Local energies for the transverse-field Ising model on a graph of five sites and six bonds

The bonds ⟨ij⟩ are 1–2, 1–3, 2–3, 2–4, 3–4, 3–5. With Pauli matrices, H = Σ J ZᵢZⱼ − Σ h Xᵢ. Enclose the lowest eigenvalue E₀ for
  J = 1; h = 4

Bounds are rounded outwards (lower ones down, upper ones up). Percentages come from the rounded numbers as printed.

No off-diagonal element is positive, so by Perron–Frobenius some ground state is nonnegative and has every symmetry. Up to the site permutation (1 4), and flipping all spins, the amplitudes (with their weights) are ψ₁ on ↑↑↑↑↑ (2), ψ₂ on ↓↑↑↑↑ (4), ψ₃ on ↑↓↑↑↑ (2), ψ₄ on ↑↑↓↑↑ (2), ψ₅ on ↑↑↑↑↓ (2), ψ₆ on ↓↓↑↑↑ (4), ψ₇ on ↓↑↓↑↑ (4), ψ₈ on ↓↑↑↓↑ (2), ψ₉ on ↓↑↑↑↓ (4), ψ₁₀ on ↑↓↓↑↑ (2), ψ₁₁ on ↑↓↑↑↓ (2), ψ₁₂ on ↑↑↓↑↓ (2). The weight w counts the configurations that share an amplitude. H is symmetric for the squared norm Σ wψ², and ⟨H⟩ = Σ wψ(Hψ)/Σ wψ². On the amplitudes, H acts as
  (Hψ)₁ = 6ψ₁ − 8ψ₂ − 4ψ₃ − 4ψ₄ − 4ψ₅
  (Hψ)₂ = −4ψ₁ + 2ψ₂ − 4ψ₆ − 4ψ₇ − 4ψ₈ − 4ψ₉
  (Hψ)₃ = −4ψ₁ − 8ψ₆ − 4ψ₁₀ − 4ψ₁₁
  (Hψ)₄ = −4ψ₁ − 2ψ₄ − 8ψ₇ − 4ψ₁₀ − 4ψ₁₂
  (Hψ)₅ = −4ψ₁ + 4ψ₅ − 8ψ₉ − 4ψ₁₁ − 4ψ₁₂
  (Hψ)₆ = −4ψ₂ − 4ψ₃ − 4ψ₇ − 4ψ₉ − 4ψ₁₂
  (Hψ)₇ = −4ψ₂ − 4ψ₄ − 4ψ₆ − 2ψ₇ − 4ψ₉ − 4ψ₁₁
  (Hψ)₈ = −8ψ₂ − 2ψ₈ − 4ψ₁₀ − 4ψ₁₁ − 4ψ₁₂
  (Hψ)₉ = −4ψ₂ − 4ψ₅ − 4ψ₆ − 4ψ₇ − 4ψ₁₀
  (Hψ)₁₀ = −4ψ₃ − 4ψ₄ − 4ψ₈ − 8ψ₉ − 4ψ₁₀
  (Hψ)₁₁ = −4ψ₃ − 4ψ₅ − 8ψ₇ − 4ψ₈ − 2ψ₁₁
  (Hψ)₁₂ = −4ψ₄ − 4ψ₅ − 8ψ₆ − 4ψ₈
The row sums are −14, −18, −20, −22, −16, −20, −22, −22, −20, −24, −22, −20, so E₀ ≥ −24 (Gershgorin).

For any positive ψ, the lowest level is a weighted average of the entry-by-entry ratios Hψ/ψ, as the overlap of ψ with that nonnegative ground state shows. So the least ratio is a lower bound (Barta), while ⟨H⟩ is an upper bound. ψ = (3, 4, 4, 4, 3, 4, 4, 5, 4, 5, 4, 4) gives Hψ = (−58, −72, −80, −88, −64, −80, −88, −94, −80, −104, −88, −80), with ratios of about −19.33, −18, −20, −22, −21.33, −20, −22, −18.8, −20, −20.8, −22, −20. The least gives E₀ ≥ −22, and ⟨H⟩ = (−348 − 1152 − 640 − 704 − 384 − 1280 − 1408 − 940 − 1280 − 1040 − 704 − 640)/(18 + 64 + 32 + 32 + 18 + 64 + 64 + 50 + 64 + 50 + 32 + 32) = −263/13 ≤ −20.2307.

ψ = (11, 14, 15, 17, 12, 15, 17, 17, 15, 19, 17, 15) gives Hψ = (−222, −272, −308, −350, −244, −304, −346, −350, −308, −392, −346, −304), with ratios of about −20.18, −19.43, −20.53, −20.59, −20.33, −20.27, −20.35, −20.59, −20.53, −20.63, −20.35, −20.27. The least gives E₀ ≥ −392/19 ≥ −20.6316, and ⟨H⟩ = (−4884 − 15232 − 9240 − 11900 − 5856 − 18240 − 23528 − 11900 − 18480 − 14896 − 11764 − 9120)/(242 + 784 + 450 + 578 + 288 + 900 + 1156 + 578 + 900 + 722 + 578 + 450) ≤ −20.3304.

Hence −20.6316 ≤ E₀ ≤ −20.3304, a gap of 1.8% of the trial energy's depth below the best unsymmetrized configuration (at −4). Numerically (uncertified) E₀ ≈ −20.3361, so the lower bound has 98% of the slack.